Closed-walk bounds for the Γ-matrix Kitaev model on the prismatic pentagonal lattice, K = (1, 1, 1)

Spins 3/2, each with five anticommuting Hermitian matrices Γ that square to 1, sit on the infinite prismatic pentagonal lattice (the dual of the tiling 3³.4²). Its 2D cell has three sites (A, B1, B2), and B2(−1,0) is B2 shifted by (−1,0) cells. Each cell's five bonds form three symmetry classes:
class 1, K₁ = 1: B1–B2, B1–B2(−1,0) (making chains)
class 2, K₂ = 1: A–B1, A–B2(0,−1) (making three-site paths)
class 3, K₃ = 1: A–A(1,0) (making chains)
A site uses a different Γ for each of its bonds in H = Σ K ΓᵢΓⱼ. Bound the ground-state energy per site, e, without assuming a flux sector.

Bounds are rounded outwards (lower ones down, upper ones up), and any percentage after “over” down. Gaps come from the printed bounds.

Kitaev's mapping turns H into free Majorana fermions with conserved bond signs uᵢⱼ = −uⱼᵢ = ±1. For the best signs, e = −⟨|ε|⟩/2, averaged over the eigenvalues ε of Mᵢⱼ = iKuᵢⱼ. Row sums show |ε| ≤ 4. The moments μₙ = ⟨εⁿ⟩ count closed walks, and odd loops cancel against their reverses. Let w₁, w₂, w₃, w₄ be the mean product of iu around these loops, from −1 (π flux) to 1:
w₁: A–B1–B2–A(0,1)–A(1,1)–B2(1,0)–B1(1,0)–A(1,0), two octagons a cell
w₂: A–B1–B2–B1(1,0)–B2(1,0)–B1(2,0)–A(2,0)–A(1,0), two octagons a cell
w₃: A–B1–B2–B1(1,0)–A(1,0)–B2(1,−1)–B1(1,−1)–B2(0,−1), one octagon a cell
w₄: A–B1–B2–A(0,1)–A(1,1)–A(2,1)–B2(2,0)–B1(2,0)–A(2,0)–A(1,0), two decagons a cell
With ΣK² = 4 at A and 3 at B1,
  μ₂ = 10/3
  μ₄ = 58/3
  μ₆ = 400/3
  μ₈ = 3010/3 + (32/3)w₁ + (32/3)w₂ + (16/3)w₃
  μ₁₀ = 23840/3 + (760/3)w₁ + 240w₂ + (340/3)w₃ + (40/3)w₄
  μ₁₂ = 195136/3 + 4000w₁ + 3616w₂ + 1624w₃ + 416w₄ + 104v
where −1 ≤ v ≤ 1 averages the 13 further loops a cell that 12 steps can trace.

Cauchy–Schwarz gives e ≥ −√μ₂/2 ≥ −0.9129. An even polynomial that touches t = |ε| from above at 1 and 5/2 uses more:
  1475 + 2211t² − 272t⁴ + 16t⁶ − 3430t = (t − 1)²(2t − 5)²(59 + 28t + 4t²) ≥ 0.
Averaging gives 3430⟨|ε|⟩ ≤ 17159/3 for any flux. So e ≥ −17159/20580 > −0.8338.

For a trial sector, take u = 1 along each bond as listed, but −1 on B1(0,1)–B2(−1,1) and A(0,1)–A(1,1), repeated by (1,0) and (1,−2). Then w₁ = −1, w₂ = −1, w₃ = −1 and w₄ = 1, and this sector has μ₄ = 58/3 and μ₆ = 400/3. Hölder's inequality gives e ≤ −√(μ₂³/μ₄)/2 ≤ −0.6920, and polynomials under |ε| of degree 8, 12, 16 and 60 give −0.7805, −0.7984, −0.8115 and −0.8174. An uncertified band sum is −0.8175.

Any even polynomial above |ε| on [0, 4] bounds e from below once every loop is given its worst flux. A linear program picks one of each degree, and Sturm's theorem checks it. The last two columns describe the uncertified optimum, and like the gap they use the loop relations.
degree | loop types | e ≥ | with loop relations | relative gap to −0.8174 | touches at t | w₁, w₂, w₃, w₄
2 | 0 | −0.9129 | −0.9129 | 12% | 1.8 | –
4 | 0 | −0.8768 | −0.8768 | 7.3% | 1.6, 4.0 | –
6 | 0 | −0.8301 | −0.8301 | 1.6% | 1.1, 2.7 | –
8 | 3 | −0.8277 | −0.8277 | 1.3% | 1.1, 2.6, 4.0 | −1, −1, −1
10 | 4 | −0.8216 | −0.8216 | 0.51% | 0.9, 1.9, 2.8 | −1, −1, −1, 1
12 | 9 | −0.8216 | −0.8207 | 0.40% | 0.9, 1.8, 2.8, 4.0 | −1, −1, −1, 1
14 | 31 | −0.8213 | −0.8183 | 0.11% | 0.7, 1.5, 2.5, 2.9 | −1, −1, −1, 1
16 | 82 | −0.8213 | −0.8182 | 0.098% | 0.7, 1.5, 2.5, 2.9, 4.0 | −1, −1, −1, 1
The 2886 loop relations at degree 16 are among the linear inequalities that follow when two loops' signs fix that of a third.

The best lower bound is the table's entry for degree 16 with loop relations, from a separate polynomial that isn't printed. So −0.8182 ≤ e ≤ −0.8174. At degree 16 with the loop relations, w₁ ≥ −0.72 would force e ≥ −0.8173, so over 86% of those octagons have π flux; and w₂ ≥ −0.84 would force e ≥ −0.8173, so over 92% of those octagons have π flux; and w₃ ≥ −0.61 would force e ≥ −0.8173, so over 80% of those octagons have π flux. Only w₁, w₂ and w₃ were tested in this way.